Six quantum particles joined as a network of 9 bonds: bounds from springs

Six distinguishable particles of mass 1, except that number 6 has mass 4, move in the two-dimensional continuum at zero total momentum. They are bonded along 12, 13, 15, 16, 23, 24, 25, 45, 56, and H = Σpᵢ²/2mᵢ + Σ_bonds v(r), with ħ = 1. Bound the ground-state energy E for v = −1/r and v = r⁴.

Bounds are rounded outwards (lower ones down, upper ones up), and the constants in their formulas in the safe direction. Percentages come from the printed numbers.

If the kinetic energy is at least Σap², with each p conjugate to its bond, then E is at least the sum of the lowest levels e(a) of ap² + v. The naive split divides each particle's 1/2m equally among its bonds. Any springs kr²/2 on the bonds give a split that wastes nothing: if their ground state has ⟨r²⟩ = D on a bond, then a = kD²/2 and p = Σₗ⟨rₗ·r⟩pₗ/⟨r²⟩ (optimized Hall–Post). In the tables D, a and e are rounded down in turn, and sums count each bond of a row. For k = 1 the normal modes' z = ω² solve (z² − 7z + 9)(2z³ − 19z² + 50z − 27) = 0, and are 0.724, 1.70, 3.61, 5.17, 5.30, so Σω = ΣD ≈ 8.63.
bonds | naive a | D | a
12, 25 | 1/8 + 1/8 = 1/4 | 0.92016 | 0.42334
13, 45 | 1/8 + 1/4 = 3/8 | 1.06686 | 0.56909
15 | 1/8 + 1/8 = 1/4 | 0.92450 | 0.42735
16, 56 | 1/8 + 1/16 = 3/16 | 0.79256 | 0.31407
23, 24 | 1/8 + 1/4 = 3/8 | 1.07278 | 0.57542

For v = −1/r, scaling gives e(a) = −1/a. The best springs obey k ∝ 1/D^(3/2), solved by iteration (0.05 s) and rounded.
bond | naive e | e at k = 1 | tuned k | D | a | e
12 (×2) | −4.000 | −2.363 | 0.57 | 1.2475 | 0.4435 | −2.255
13 (×2) | −2.667 | −1.758 | 0.37 | 1.6655 | 0.5131 | −1.949
15 | −4.000 | −2.341 | 0.67 | 1.1221 | 0.4218 | −2.371
16 (×2) | −5.334 | −3.185 | 1 | 0.8575 | 0.3676 | −2.721
23 (×2) | −2.667 | −1.738 | 0.35 | 1.7275 | 0.5222 | −1.915
Summing over bonds gives E ≥ −33.336 (naive), −20.429 (k = 1) and −20.051 (tuned k). Parabolas α + 2.51 kr²/2 that touch v lie above it, so envelope theory gives Σα + Σω ≤ −15.041 + 6.331 × √2.51, and E ≤ −5.010. A Gaussian with variances sD has ⟨H⟩ ≤ 1.5828/s − 9.9835/√s, so E ≤ −15.742 at s = 0.101. Write it as exp(−ρ²/4s). Any function of this hyperradius ρ sees at most −0.63312∇² − 29.131/ρ in 10 dimensions, the operator that reproduces those terms, so E ≤ −16.547. A sum of 50 Gaussians reaches −17.993 (11 s).
Thus −20.051 ≤ E ≤ −17.993. Relative to the best upper bound, the three splits fall short by 85%, 14% and 11%, and the envelope misses by 72%. Tuning the springs closes 16% of the gap left at k = 1.

For v = r⁴, scaling gives e(a) ≥ 2.34482 a^(2/3). The best springs obey k ∝ D, solved by iteration (0.04 s) and rounded.
bond | naive e | e at k = 1 | tuned k | D | a | e
12 (×2) | 0.930 | 1.32201 | 0.89 | 0.96199 | 0.41181 | 1.29789
13 (×2) | 1.219 | 1.61026 | 1 | 1.08096 | 0.58423 | 1.63869
15 | 0.930 | 1.33034 | 0.9 | 0.98041 | 0.43254 | 1.34109
16 (×2) | 0.768 | 1.08341 | 0.8 | 0.86874 | 0.30188 | 1.05519
23 (×2) | 1.219 | 1.62218 | 1 | 1.08289 | 0.58632 | 1.64260
Summing over bonds gives E ≥ 9.202 (naive), 12.60606 (k = 1) and 12.60983 (tuned k). Parabolas α + 2.66 kr²/2 that touch v lie below it, so envelope theory gives Σα + Σω ≥ −3.394 + 8.312 × √2.66, and E ≥ 10.162. A Gaussian with variances sD has ⟨H⟩ ≤ 2.0782/s + 72.031 s², so E ≤ 12.806 at s = 0.243. Functions of its hyperradius see at most −0.83128∇² + 0.60026 ρ⁴ in 10 dimensions, so E ≤ 12.737. A sum of 50 Gaussians reaches 12.678 (2.1 s).
Thus 12.60983 ≤ E ≤ 12.678. Relative to the best upper bound, the three splits fall short by 27%, 0.57% and 0.54%, and the envelope misses by 20%. Tuning the springs closes 5% of the gap left at k = 1.